Boundary terms in a cluster bound for the spinless t–V model on the square lattice at n = 1/2

Spinless fermions move on an infinite two-dimensional lattice. The bond vectors, in the lattice basis, are (1,0), (0,1). Each site has four bonds.

  H = Σ_bonds [−t T_ij + V q_i q_j],

with T_ij = c†_i c_j + h.c. and q_i = n_i − ½. Here t = 1 and V = 0.5. There are n = 1/2 fermions per site, and e is the ground-state energy per site.

Take the cluster 00 01 02 10 11 12 21, with sites numbered 1 to 7 in that order. Sites are named by position, so 10 is the site at (1,0). Which equalities between the means of equivalent operators raise its lower bound on e most, starting from equal weights?

Bounds are rounded outwards (lower ones down, upper ones up). Gaps and percentages come from the printed numbers.

Averaging a ground state over the lattice's symmetries keeps its energy and gives equivalent terms equal means. So if a cluster operator h has the same total coefficient, for each type of term, as one cell of H, then e = ⟨h⟩, which is at least the lowest level λ of h over all sectors of particle number. Particle–hole symmetry makes a chemical potential unnecessary. A cluster's means refer to the lowest state of h, or to a mixture if there are several. The cluster has the bonds 12 14 23 25 36 45 56 57. Equal weights give
  h = −0.25(T_12 + T_14 + T_23 + T_25 + T_36 + T_45 + T_56 + T_57) + 0.125(q_1 q_2 + q_1 q_4 + q_2 q_3 + q_2 q_5 + q_3 q_6 + q_4 q_5 + q_5 q_6 + q_5 q_7),
and e ≥ −1.1674. The largest sector has 35 states. Some of the means that should agree are (uncertified)
  T_12 0.599, T_14 0.661, T_25 0.123, T_45 0.440, T_57 0.761;
  q_1 q_2 −0.106, q_1 q_4 −0.126, q_2 q_5 −0.021, q_4 q_5 −0.065, q_5 q_7 −0.156.

Upper bounds come from trial states. Uncorrelated sites, filled at random, have energy 0. A Hartree–Fock state in a doubled cell (densities that differ by up to 0.33 on equivalent sites) gives e ≤ −0.8581. Separate strips holding 9/10 of the bonds, in matrix-product states of bond dimension 50, give e ≤ −0.8129. A gap is the distance from a lower bound to −0.8581, relative to the energy 0.8581 gained over the uncorrelated sites.

If operators F and G are equivalent in the lattice, a multiple of F − G may be added to h, and the best one forces ⟨F⟩ = ⟨G⟩. Below, operators are averaged over the permutations generated by (1 3)(4 6). For the five types of operator whose means disagree most, among simple ones on up to three orbitals, imposing just the most violated relation gives
  T_57 − T_25, with mean 0.638: e ≥ −1.0876;
  q_5 T_24 − q_1 T_24, with mean 0.157: e ≥ −1.1268;
  q_2 q_5 − q_5 q_7, with mean 0.135: e ≥ −1.1337;
  q_5 T_27 − q_2 T_13, with mean 0.113: e ≥ −1.1594;
  T_17 − T_16, with mean 0.051: e ≥ −1.1666.
Each step below makes such trials and keeps the best, reoptimizing all coefficients. An arrow is a translation, and ~ another symmetry.
step | F | G | their sites | ⟨F⟩, ⟨G⟩ before | both after | lower bound | its rise as a share of the starting gap
1 | T_57 | T_25 | 11 21 → 01 11 | 0.761, 0.123 | 0.483 | −1.0876 | 26%
2 | q_4 T_67 | q_7 T_24 | 10 12 21 ~ 21 01 10 | 0.009, −0.098 | −0.006 | −1.0769 | 3.5%
3 | q_5 T_24 | q_1 T_24 | 11 01 10 ~ 00 01 10 | −0.075, −0.101 | −0.090 | −1.0761 | 0.3%
4 | q_1 q_7 | q_1 q_6 | 00 21 ~ 00 12 | −0.042, −0.081 | −0.063 | −1.0758 | 0.1%
5 | q_4 q_5 | q_1 q_4 | 10 11 ~ 00 10 | −0.069, −0.120 | −0.086 | −1.0725 | 1.1%
6 | T_12 | T_57 | 00 01 ~ 11 21 | 0.517, 0.451 | 0.498 | −1.0708 | 0.5%
7 | T_14 | T_45 | 00 10 ~ 10 11 | 0.500, 0.487 | 0.494 | −1.0696 | 0.4%
8 | q_4 T_27 | q_2 T_46 | 10 01 21 ~ 01 10 12 | 0.007, −0.004 | 0.001 | −1.0693 | 0.1%
9 | q_1 T_35 | q_7 T_24 | 00 02 11 ~ 21 01 10 | 0.0003, −0.004 | −0.001 | −1.0692 | 0.03%

At step 2 the largest mismatch, 0.216 between T_14 and T_45, would have gained 0.0017, against 0.0107 for the one kept. Steps 2, 3, 4, 8 and 9 bring in operators that h did not contain. Rounded to three decimals, the final certificate adds to h
  0.282(T_57 − T_25) + 0.057(q_4 T_67 − q_7 T_24) − 0.007(q_5 T_24 − q_1 T_24) − 0.017(q_1 q_7 − q_1 q_6) + 0.299(q_4 q_5 − q_1 q_4) + 0.308(T_12 − T_57) + 0.233(T_14 − T_45) + 0.056(q_4 T_27 − q_2 T_46) + 0.024(q_1 T_35 − q_7 T_24).
With 0, 1, 2, … fermions the lowest levels are about 0.25, −0.83, −0.97, −1.069, −1.069, −0.97, −0.83, 0.25. The proved minimum gives e ≥ −1.0692.

Optimizing the weights of H's terms imposes 8 relations and gives −1.0694. Whole families add to that:
family | more relations | lower bound | share of that gap closed
+ q_i q_j | 5 | −1.0692 | 0.1%
+ q_k T_ij | 18 | −1.0692 | 0.1%
+ the families on up to two orbitals together | 6 | −1.0692 | 0.1%
+ the families on up to three orbitals together | 24 | −1.0692 | 0.1%
The single families' largest mismatches at the optimized weights are q_2 q_7 0.025 against q_1 q_3 0.014; q_4 T_13 0.117 against q_1 T_27 0.108.
The family T_ij, with one relation, gains next to nothing alone and has no row. The last row took <0.1 s from a warm start, and the nine chosen relations reach 100% of its gain over their starting point.

The gap 0.2111 of the best bound splits among the terms of H by the difference of their uncertified means:
term | coefficient per site | mean in the bound | in the best trial state | part of the gap
T_ij | −2 | 0.496 | 0.396 | 0.200
q_i q_j | 1 | −0.077 | −0.066 | 0.011

Result: −1.0692 ≤ e ≤ −0.8581, a gap of 25%. The lower bound comes from step 9, as worked above.